Ground-state bootstrap of a ring of double wells

On the whole of ℝ⁴, with ħ = 1, H = p_x² + 0.5p_y² + 0.5p_z² + 0.5p_w² + V and
  V = −2(x² + y² + z² + w²) + (x⁴ + y⁴ + z⁴ + w⁴) + 0.25yz + 0.5(x²w² + x²y² + z²w²).
Bound the ground energy E₀ on both sides.

Bounds, including derived ones, are rounded outwards (lower ones down, upper ones up). Widths, growth factors and percentages come from the printed numbers.

Expanded, V = x⁴ + 0.5x²y² + 0.5x²w² + y⁴ + z⁴ + 0.5z²w² + w⁴ − 2x² − 2y² + 0.25yz − 2z² − 2w². The ground state is invariant under w → −w, x → −x and (y, z) → (−y, −z). The partial derivatives of V are
  V_x = 4x³ + xy² + xw² − 4x
  V_y = x²y + 4y³ − 4y + 0.25z
  V_z = 4z³ + zw² + 0.25y − 4z
  V_w = x²w + z²w + 4w³ − 4w
Stationarity, ⟨[H, O]⟩ = 0, gives
  O = xp_x: ⟨p_x²⟩ = 2⟨x⁴⟩ + 0.5⟨x²y²⟩ + 0.5⟨x²w²⟩ − 2⟨x²⟩
  O = yp_y: ⟨p_y²⟩ = ⟨x²y²⟩ + 4⟨y⁴⟩ − 4⟨y²⟩ + 0.25⟨yz⟩
  O = zp_z: ⟨p_z²⟩ = 4⟨z⁴⟩ + ⟨z²w²⟩ + 0.25⟨yz⟩ − 4⟨z²⟩
  O = wp_w: ⟨p_w²⟩ = ⟨x²w²⟩ + ⟨z²w²⟩ + 4⟨w⁴⟩ − 4⟨w²⟩
  O = yp_z − zp_y: −⟨x²yz⟩ − 4⟨y³z⟩ + 4⟨yz³⟩ + ⟨yzw²⟩ + 0.25⟨y²⟩ − 0.25⟨z²⟩ = 0
So E₀ = ⟨ε⟩, with ε = 3x⁴ + 1.5x²y² + 1.5x²w² + 3y⁴ + 3z⁴ + 1.5z²w² + 3w⁴ − 4x² − 4y² + 0.5yz − 4z² − 4w².

Every state has ⟨O†O⟩ ≥ 0, and the ground state also has ⟨O†[H, O]⟩ ≥ 0, as O cannot lower its energy. For O = ∂_x + W, with a polynomial W, these are ⟨P⟩ ≥ 0 and ⟨N⟩ ≥ 0, where
  P = 0.5xV_x + W² − W_x, N = ½V_xx − 2WV_x + W_x² + 0.5W_y² + 0.5W_z² + 0.5W_w², and likewise in the other variables, with their own ⟨p²⟩ from above as the first term of P.

From below:
  O = ∂_x + 0.6x: P₁ = 2x⁴ + 0.5x²y² + 0.5x²w² − 1.64x² − 0.6
  O = ∂_y + 0.6y + 0.2z: P₂ = x²y² + 4y⁴ − 3.64y² + 0.49yz + 0.04z² − 0.6
  O = ∂_z + 0.2y + 0.6z: P₃ = 4z⁴ + z²w² + 0.04y² + 0.49yz − 3.64z² − 0.6
  O = ∂_w + 0.7w: P₄ = x²w² + z²w² + 4w⁴ − 3.51w² − 0.7
  ε − P₁ − 0.5P₂ − 0.5P₃ − 0.5P₄ = x⁴ + 0.5x²y² + 0.5x²w² + y⁴ + z⁴ + 0.5z²w² + w⁴ − 2.36x² − 2.2y² + 0.01yz − 2.2z² − 2.245w² + 1.55
This equals −2.3 + Σ vᵀGv, where the positive pivots of G's Gaussian elimination show that it is a sum of squares:
  v = (w², z², y², x², 1), G = [1, 0.25, 0, 0.25, −1.1225; 0.25, 1, 0, 0, −1.105; 0, 0, 1, 0.25, −1.105; 0.25, 0, 0.25, 1, −1.18; −1.1225, −1.105, −1.105, −1.18, 3.85], pivots ≈ 1.0, 0.94, 1.0, 0.87, 0.12
  v = (z, y), G = [0.01, 0.005; 0.005, 0.01], pivots ≈ 0.010, 0.0075
Hence E₀ ≥ −2.3.

From above:
  O = ∂_x + 2.4x: N₅ = −19.2x⁴ − 4.8x²y² − 4.8x²w² + 25.2x² + 0.5y² + 0.5w² + 3.76
  O = ∂_y + 2.5y: N₆ = −5x²y² − 20y⁴ + 0.5x² + 26y² − 1.25yz + 1.125
  O = ∂_z + 2.6z: N₇ = −20.8z⁴ − 5.2z²w² − 1.3yz + 26.8z² + 0.5w² + 1.38
  O = ∂_w + 2.6w: N₈ = −5.2x²w² − 5.2z²w² − 20.8w⁴ + 0.5x² + 0.5z² + 26.8w² + 1.38
  −ε − 0.16N₅ − 0.15N₆ − 0.15N₇ − 0.15N₈ = 0.072x⁴ + 0.018x²y² + 0.048x²w² + 0.12z⁴ + 0.06z²w² + 0.12w⁴ − 0.182x² + 0.02y² − 0.1175yz − 0.095z² − 0.175w² − 1.18435
This equals −1.5 + 0.018x²y² + Σ vᵀGv:
  v = (w², z², x², 1), G = [0.12, 0.03, 0.024, −0.0875; 0.03, 0.12, 0, −0.135; 0.024, 0, 0.072, −0.091; −0.0875, −0.135, −0.091, 0.31565], pivots ≈ 0.12, 0.11, 0.067, 0.044
  v = (z, y), G = [0.175, −0.05875; −0.05875, 0.02], pivots ≈ 0.18, 2.8×10⁻⁴
Hence E₀ ≤ 1.5.

Give weight 1 to x, y, z and w and weight 2 to each momentum. Both conditions, for all O up to a total weight, and stationarity, for products of two such O, form a semidefinite program in the moments. Its least and greatest ⟨H⟩ bound E₀, and its duals are checked exactly. The width between the bounds is relative to the zero-point energy, E₀ − min V ≈ 3.33.

constraints | free moments | lower | upper | width | seconds
⟨V⟩ with position moments only | 19 | −3.1662 | none | — | 0.06
weight 2, without ⟨O†[H, O]⟩ ≥ 0 | 18 | −2.17 | none | — | 0.09
weight 2 (19 operators) | 18 | −2.17 | 1.27 | 1.0 | 0.1
weight 3 (55 operators) | 56 | 0.074 | 0.87 | 0.24 | 0.6
weight 4 (140 operators) | 138 | 0.1599 | 0.28 | 0.036 | 6
weight 5 (316 operators) | 322 | 0.16096 | 0.1623 | 4.0×10⁻⁴ | 120

Trial states give E₀ ≤ 0.182 (Hartree product) and E₀ ≤ 0.16113 (15 oscillator states a variable). The bootstrap's upper bound passes the first at weight 5.

With constraints left out at weight 3, each bound's distance from the opposite end of the best interval, [0.16096, 0.16113], grows by the factor in brackets:

restriction | lower | upper
momenta appear in no product | 0.04 (×1.4) | 1.26 (×1.6)
⟨O†O⟩ only without momenta | −3.60 (×43) | 1.26 (×1.6)
no O of weight 3 acts on x | −0.69 (×9.8) | 1.07 (×1.3)
no O of weight 3 acts on y | −0.60 (×8.7) | 0.92 (×1.1)
no O of weight 3 acts on w | −0.55 (×8.2) | 0.92 (×1.1)

The same constraints bound other means. The further columns are uncertified.

mean of | certified at weight 3 | a loose optimum at weight 2, without ⟨O†[H, O]⟩ ≥ 0 | Hartree product state
x² | [0.44, 0.63] | 0.7960 | 0.52
y² | [0.40, 0.71] | 0.91 | 0.51
z² | [0.40, 0.72] | 0.93 | 0.52
w² | [0.37, 0.61] | 0.70 | 0.46
x²y² | [0.18, 0.41] | 0.72 | 0.27
z²w² | [0.16, 0.38] | 0.65 | 0.24
y²w² | [0.15, 0.46] | 0.63 | 0.24
x⁴ | [0.57, 0.86] | 0.6337 | 0.66
p_x² | [0.52, 0.71] | 0.31 | 0.53

The loose optimum has ⟨x⁴⟩/⟨x²⟩² = 1.00, as if |x| took a single value, while the true ratio is in [1.4, 4.5]. The variance of x is at least 0.44, so the dipole sum rule makes its polarizability at least 2 × 0.44² ≥ 0.387. A Gaussian with variances 0.46, 0.42, 0.42 and 0.39 gives E₀ ≤ 0.497, above the best upper bound by 10% of the zero-point energy.